CH⁶⁺ at a bond length of 0.6, lowest π state: bounding the mean inverse distance from the nucleus of charge 1 from both sides by a moment bootstrap

An electron moves around two fixed nuclei on the z axis: A, of charge 6, at z = −0.3, and B, of charge 1, at z = 0.3. Its distances are a from A and b from B. E is the lowest level with angular momentum 1 about the z axis. In atomic units, without the constant Coulomb energy between A and B,
  H = −∇²/2 + V, with V = −6/a − 1/b.
Take it as known from a trial state that E ≤ −5.67155. The trial state's other means are not bounds, however. The task is to bound the mean inverse distance from the nucleus of charge 1 in the exact state, without a basis set.

The configurations are |a − b| ≤ 0.6 ≤ a + b. Let c = (a² + b² − 0.36)/(2ab), the cosine of the angle between the directions to A and B. The lowest state is unique and has no nodes beyond those that its symmetry forces, so it is χ times a function of a and b, where χ = x + iy. As ∇²χ = 0, ∇²(χf) = χΔf, where Δf = ∇²f + 2∇χ·∇f/χ. Then
  |∇a|² = 1, |∇b|² = 1, ∇a·∇b = c, Δa = 4/a, Δb = 4/b.
The quantity to bound is the mean of O = 1/b. In the trial state, which comes from a large variational calculation, this mean is about 1.219 (computed).

Let ψ be the lowest state, ⟨X⟩ the mean of X with weight |ψ|², and g = ∇ ln(ψ/χ). For any function f, ⟨f(H − E)⟩ = 0, which after integrating by parts reads
  ⟨f|g|²/2 + f(V − E) − Δf/4⟩ = 0.
For any vector field Y, integrating by parts gives
  ⟨Y·g + div Y/2⟩ = 0,
where div includes the weight |χ|², so that div(h∇v) = ∇h·∇v + hΔv. Here Y and ∇f must stay bounded near the charges, have no jumps, and grow at most like a power, so that no boundary term is left. The bootstrap keeps a few of these identities, forgets that they come from a wave function, and allows any probability distribution of the configuration and of g that satisfies them. The bound is the most extreme mean of any allowed distribution. An identity that this distribution already satisfies can't improve it alone. One that it violates may not either, if other distributions tie with it. To prove a bound, add the identities with multipliers, so that f and Y become sums. Completing the square in g gives
  ⟨f(V − E) − Δf/4 + div Y/2 − |Y|²/(2f)⟩ ≤ 0, provided that f ≥ 0.
As f ≥ 0, this stays true with E raised to −5.67155. Call the function in these brackets U. Then if O + U ≥ C everywhere, ⟨O⟩ ≥ C, and if O − U ≤ C everywhere, ⟨O⟩ ≤ C. “Proved” means that this was verified rigorously for all configurations by Bernstein subdivision. Proved bounds are rounded outwards. Limits are for ε → 0⁺, and a vanishing probability can still add to a mean that is large there. The distributions are rounded, so they meet even the kept identities only to within about 3% of their terms.

Each round scans a list of 27 simple identities (26 for the upper bound) for single additions, taking each f with its matching Y. It also looks for groups, by adding all the identities up to some degree and, if they gain, dropping the least useful in turn. It sets aside additions that gain too little, are numerically doubtful, or would bring more than 6 new identities or 14 in all. Of the rest it keeps the one with the largest estimate of ln(old gap/new gap)/(n + 1), even if another has a better bound. Here n is the number of identities added, and the gap is to the trial state's mean of O. Any other additions shown are picked afterwards, and only if their bounds are worse and don't nearly tie. The tests on the distributions also come afterwards, and play no part in the choice.

First the lower bound. Start with (1), (2) and (3):
  (1) f = 1: ⟨|g|²⟩/2 − 6⟨1/a⟩ − ⟨1/b⟩ − E = 0.
  (2) Y = ∇a: ⟨∇a·g⟩ + 2⟨1/a⟩ = 0.
  (3) Y = ∇b: ⟨∇b·g⟩ + 2⟨1/b⟩ = 0.
With f = 1 and Y = 3∇a, ⟨O⟩ ≥ 1.171 is proved.
The allowed distribution with the smallest ⟨O⟩ is about this one (computed), which no wave function has:
  probability 0.647 at a = 1, b = 1.6 (on the axis, on the side of A), with g = −3∇a
  probability 0.25 at a = 1.1, b = 1.5 (on the side of A), with g = −3∇a
  probability 0.053 at a = 0.1, b = 0.5 (between A and B, on the side of A), with g = −3∇a
  probability 0.05 at a = 0.5, b = 0.1 (between A and B, on the side of B), with g = −3∇a

Round 1. Some of the candidate identities, tested on this distribution with E = −5.67155:
  (4) f = b²: ⟨b²|g|²⟩/2 − 5/2 − 6⟨b²/a⟩ − ⟨b⟩ − E⟨b²⟩ = 0.
    Here the left side is 10.0 − 2.5 − 13.8 − 1.4 + 12.7 ≈ 5.0.
  (5) Y = b²∇a: ⟨b²∇a·g⟩ + 2⟨b²/a⟩ + ⟨bc⟩ = 0.
    Here the left side is −6.70 + 4.60 + 1.36 ≈ −0.74.
  (6) Y = b²∇b: ⟨b²∇b·g⟩ + 3⟨b⟩ = 0.
    Here the left side is −6.51 + 4.33 ≈ −2.18.
  (7) f = b: ⟨b|g|²⟩/2 − ⟨1/b⟩ − 1 − 6⟨b/a⟩ − E⟨b⟩ = 0.
    Here the left side is 6.49 − 1.18 − 1.00 − 9.91 + 8.18 ≈ 2.58.
  (8) Y = b∇a: ⟨b∇a·g⟩ + 2⟨b/a⟩ + ⟨c⟩/2 = 0.
    Here the left side is −4.33 + 3.30 + 0.39 ≈ −0.64.
  (9) Y = b∇b: ⟨b∇b·g⟩ + 5/2 = 0.
    Here the left side is −4.07 + 2.50 ≈ −1.57.
  (10) Y = a∇a: ⟨a∇a·g⟩ + 5/2 = 0.
    Here the left side is −2.86 + 2.50 ≈ −0.36.
  (11) f = a: ⟨a|g|²⟩/2 − ⟨1/a⟩ − 6 − ⟨a/b⟩ − E⟨a⟩ = 0.
    Here the left side is 4.29 − 1.50 − 6.00 − 0.85 + 5.40 ≈ 1.34.
  (12) Y = a∇b: ⟨a∇b·g⟩ + 2⟨a/b⟩ + ⟨c⟩/2 = 0.
    Here the left side is −2.63 + 1.70 + 0.39 ≈ −0.54.
Adding identities to those kept so far would give (computed):
  (4), (5) and (6): no gain (meaning under about 1% of what is left to gain)
  (7), (8), (9), (10) and (11): ⟨O⟩ ≥ 1.210
  (10), (11) and (12): ⟨O⟩ ≥ 1.172
Keep (7), (8), (9), (10) and (11). Leaving one of them out would give, for example (computed):
  (7), (8), (9) and (10) alone: ⟨O⟩ ≥ 1.204
  (7), (8), (9) and (11) alone: ⟨O⟩ ≥ 1.203
With f = 1.1034 − 0.123a + 0.6184b and Y = (3.15 − 0.44a + 2.02b)∇a + (0.4 + 0.088b)∇b, ⟨O⟩ ≥ 1.2095 is proved.
The allowed distribution with the smallest ⟨O⟩ is about this one (computed), which no wave function has:
  probability 0.312 at a = 0.45, b = 0.65 (on the side of A), with g = −2.94∇a − 0.32∇b
  probability 0.27 at a = 0.83, b = 1.43 (on the axis, on the side of A), with g = −3.01∇a − 0.28∇b
  probability 0.26 at a = 0.73, b = 0.73 (in the midplane), with g = −2.94∇a − 0.32∇b
  probability 0.15 at a = 1.36, b = 0.9 (on the side of B), with g = −2.93∇a − 0.32∇b
  probability 0.008 at a = 0.08, b = 0.53 (on the side of A), with g = −2.94∇a − 0.31∇b
  probability 0.023ε at a = 1/ε, b = 1/ε + 0.6 (far away, on the axis, on the side of A), with g = −3.19∇a − 0.18∇b

Round 2. Some of the candidate identities, tested on this distribution with E = −5.67155:
  (12) as above.
    Here the left side is −2.10 + 1.72 + 0.36 ≈ −0.02.
  (4) as above.
    Here the left side tends to +∞.
  (5) as above.
    Here the left side tends to −∞.
  (13) f = a²: ⟨a²|g|²⟩/2 − 5/2 − ⟨a²/b⟩ − 6⟨a⟩ − E⟨a²⟩ = 0.
    Here the left side tends to +∞.
  (14) Y = a²∇a: ⟨a²∇a·g⟩ + 3⟨a⟩ = 0.
    Here the left side tends to −∞.
  (15) Y = a²∇b: ⟨a²∇b·g⟩ + 2⟨a²/b⟩ + ⟨ac⟩ = 0.
    Here the left side tends to −∞.
  (6) as above.
    Here the left side tends to −∞.
Adding identities to those kept so far would give (computed):
  (12): no gain
  (13), (14) and (15): no gain
  (4), (5) and (6): ⟨O⟩ ≥ 1.2169
Keep (4), (5) and (6). Leaving one of them out would give, for example (computed):
  (4) and (5) alone: ⟨O⟩ ≥ 1.2156
  (4) and (6) alone: ⟨O⟩ ≥ 1.2119
With f = 1.00752 − 0.0326a + 0.5102b + 0.0594b² and Y = (2.957 − 0.16a + 1.57b + 0.25b²)∇a + (0.2664 + 0.253b − 0.05b²)∇b, ⟨O⟩ ≥ 1.2168 is proved.
One more round was tried, but did not end in a better proved bound.

Now the upper bound. Start with (1), (2) and (3).
With f = 0.6 and Y = 1.8∇a + 0.8∇b, ⟨O⟩ ≤ 2.24 is proved.
The allowed distribution with the largest ⟨O⟩ is about this one (computed), which no wave function has:
  probability 1 at a = 1, b = 1.6 (on the axis, on the side of A), with g = −3∇a − 1.33∇b
  probability 1.6ε at a = 0.6 + ε, b = ε (at B), with g = −3∇a − 1.33∇b
  probability 1.2ε at a = ε, b = 0.6 + ε (at A), with g = −3∇a − 1.33∇b

Round 1. Some of the candidate identities, tested on this distribution with E = −5.67155:
  (7) as above.
    Here the left side is 15.0 − 2.2 − 1.0 − 13.9 + 9.1 ≈ 7.0.
  (8) as above.
    Here the left side is −6.93 + 4.64 + 0.50 ≈ −1.79.
  (9) as above.
    Here the left side is −6.93 + 2.50 ≈ −4.43.
  (10) as above.
    Here the left side is −4.33 + 2.50 ≈ −1.83.
  (16) f = ab: ⟨ab|g|²⟩/2 − ⟨a/b⟩ − ⟨b/a⟩ − ⟨a⟩ − 6⟨b⟩ − ⟨c⟩/2 − E⟨ab⟩ = 0.
    Here the left side is 15.0 − 1.6 − 2.3 − 1.0 − 9.6 − 0.5 + 9.1 ≈ 9.1.
  (17) Y = ab∇a: ⟨ab∇a·g⟩ + 5⟨b⟩/2 + ⟨ac⟩/2 = 0.
    Here the left side is −6.93 + 4.00 + 0.50 ≈ −2.43.
  (18) Y = ab∇b: ⟨ab∇b·g⟩ + 5⟨a⟩/2 + ⟨bc⟩/2 = 0.
    Here the left side is −6.93 + 2.50 + 0.80 ≈ −3.63.
Adding identities to those kept so far would give (computed):
  (7), (8), (9) and (10): ⟨O⟩ ≤ 1.39
  (16), (17) and (18): no gain
Keep (7), (8), (9) and (10). Leaving one of them out would give, for example (computed):
  (7), (8) and (9) alone: ⟨O⟩ ≤ 1.93
  (7), (8) and (10) alone: ⟨O⟩ ≤ 1.73
With f = 0.859 + 0.0008b and Y = (1.98 − 0.4a + b)∇a + (1.09 − 0.6b)∇b, ⟨O⟩ ≤ 1.395 is proved.
The allowed distribution with the largest ⟨O⟩ is about this one (computed), which no wave function has:
  probability 0.867 at a = 0.58, b = 0.81 (on the side of A), with g = −2.98∇a − 0.7∇b
  probability 0.11 at a = 0.96, b = 0.36 (on the axis, on the side of B), with g = −2.28∇a − 1.02∇b
  probability 0.022 at a = 5.4, b = 6 (on the axis, on the side of A), with g = −6.74∇a + 2.91∇b
  probability 0.001 at a = 0.015, b = 0.585 (between A and B, on the side of A), with g = −2.98∇a − 0.86∇b
  probability 0.0044ε at a = 1/ε + 0.6, b = 1/ε (far away, on the axis, on the side of B), with g = −750∇a + 750∇b

Round 2. Some of the candidate identities, tested on this distribution with E = −5.67155:
  (4) as above.
    Here the left side tends to +∞.
  (5) as above.
    Here the left side is −5.04 + 2.34 + 0.65 ≈ −2.05.
  (16) as above.
    Here the left side tends to +∞.
  (17) as above.
    Here the left side is −4.26 + 2.20 + 0.28 ≈ −1.78.
  (18) as above.
    Here the left side is −3.96 + 1.83 + 0.32 ≈ −1.81.
  (12) as above.
    Here the left side is −2.16 + 1.87 + 0.36 ≈ 0.07.
  (11) as above.
    Here the left side is 4.51 − 1.68 − 6.00 − 0.93 + 4.15 ≈ 0.05.
  (6) as above.
    Here the left side is −4.62 + 2.64 ≈ −1.98.
Adding identities to those kept so far would give (computed):
  (16), (17) and (18): ⟨O⟩ ≤ 1.363
  (12): ⟨O⟩ ≤ 1.386
  (11) and (12): ⟨O⟩ ≤ 1.385
  (4), (5) and (6): ⟨O⟩ ≤ 1.333
Keep (4), (5) and (6). Leaving one of them out would give, for example (computed):
  (4) and (5) alone: ⟨O⟩ ≤ 1.343
With f = 1 − 0.54b + 0.09b² and Y = (2.23 − 0.4a − 0.1b − 0.07b²)∇a + (0.9 − 0.9b + 0.2b²)∇b, ⟨O⟩ ≤ 1.337 is proved.
The allowed distribution with the largest ⟨O⟩ is about this one (computed), which no wave function has:
  probability 0.639 at a = 0.67, b = 0.82 (on the side of A), with g = −2.97∇a − 0.48∇b
  probability 0.21 at a = 0.93, b = 1.42 (on the side of A), with g = −3.8∇a − 0.061∇b
  probability 0.12 at a = 0.95, b = 0.35 (on the axis, on the side of B), with g = −2.2∇a − 0.741∇b
  probability 0.031 at a = 0.085, b = 0.515 (between A and B, on the side of A), with g = −2.85∇a − 0.66∇b

Round 3. Some of the candidate identities, tested on this distribution with E = −5.67155:
  (12) as above.
    Here the left side is −2.14 + 1.98 + 0.37 ≈ 0.21.
Adding identities to those kept so far would give (computed):
  (12): ⟨O⟩ ≤ 1.277
Keep (12). With f = 1.097 − 0.764b + 0.14b² and Y = (2.84 − 0.36a − 1.2b + 0.04b²)∇a + (0.5 + 0.4a − 0.83b + 0.24b²)∇b, ⟨O⟩ ≤ 1.281 is proved.
The allowed distribution with the largest ⟨O⟩ is about this one (computed), which no wave function has:
  probability 0.437 at a = 0.93, b = 1.26 (on the side of A), with g = −2.96∇a − 0.58∇b
  probability 0.42 at a = 0.4, b = 0.65 (on the side of A), with g = −2.93∇a − 0.34∇b
  probability 0.097 at a = 1, b = 0.4 (on the axis, on the side of B), with g = −2.47∇a − 0.745∇b
  probability 0.046 at a = 1.65, b = 1.05 (on the axis, on the side of B), with g = −2.29∇a − 1.23∇b

Round 4. Some of the candidate identities, tested on this distribution with E = −5.67155:
  (16) as above.
    Here the left side is 4.33 − 0.90 − 1.34 − 0.75 − 5.46 − 0.36 + 4.20 ≈ −0.28.
  (18) as above.
    Here the left side is −2.23 + 1.87 + 0.35 ≈ −0.01.
  (14) as above.
    Here the left side is −2.27 + 2.24 ≈ −0.03.
  (17) as above.
    Here the left side is −2.52 + 2.28 + 0.30 ≈ 0.06.
Adding identities to those kept so far would give (computed):
  (14): no gain
  (16), (17) and (18): ⟨O⟩ ≤ 1.249
  (18): no gain
Keep (16), (17) and (18). Leaving one of them out would give, for example (computed):
  (16) and (18) alone: ⟨O⟩ ≤ 1.257
  (16) and (17) alone: ⟨O⟩ ≤ 1.268
With f = 1.3606 − 0.7b + 0.07ab + 0.04b² and Y = (3.858 − 0.83a − 1.49b + 0.8ab − 0.04b²)∇a + (0.327 + 0.9a − 0.39b − 0.8ab + 0.22b²)∇b, ⟨O⟩ ≤ 1.251 is proved.

Together, 1.2168 ≤ ⟨O⟩ ≤ 1.251.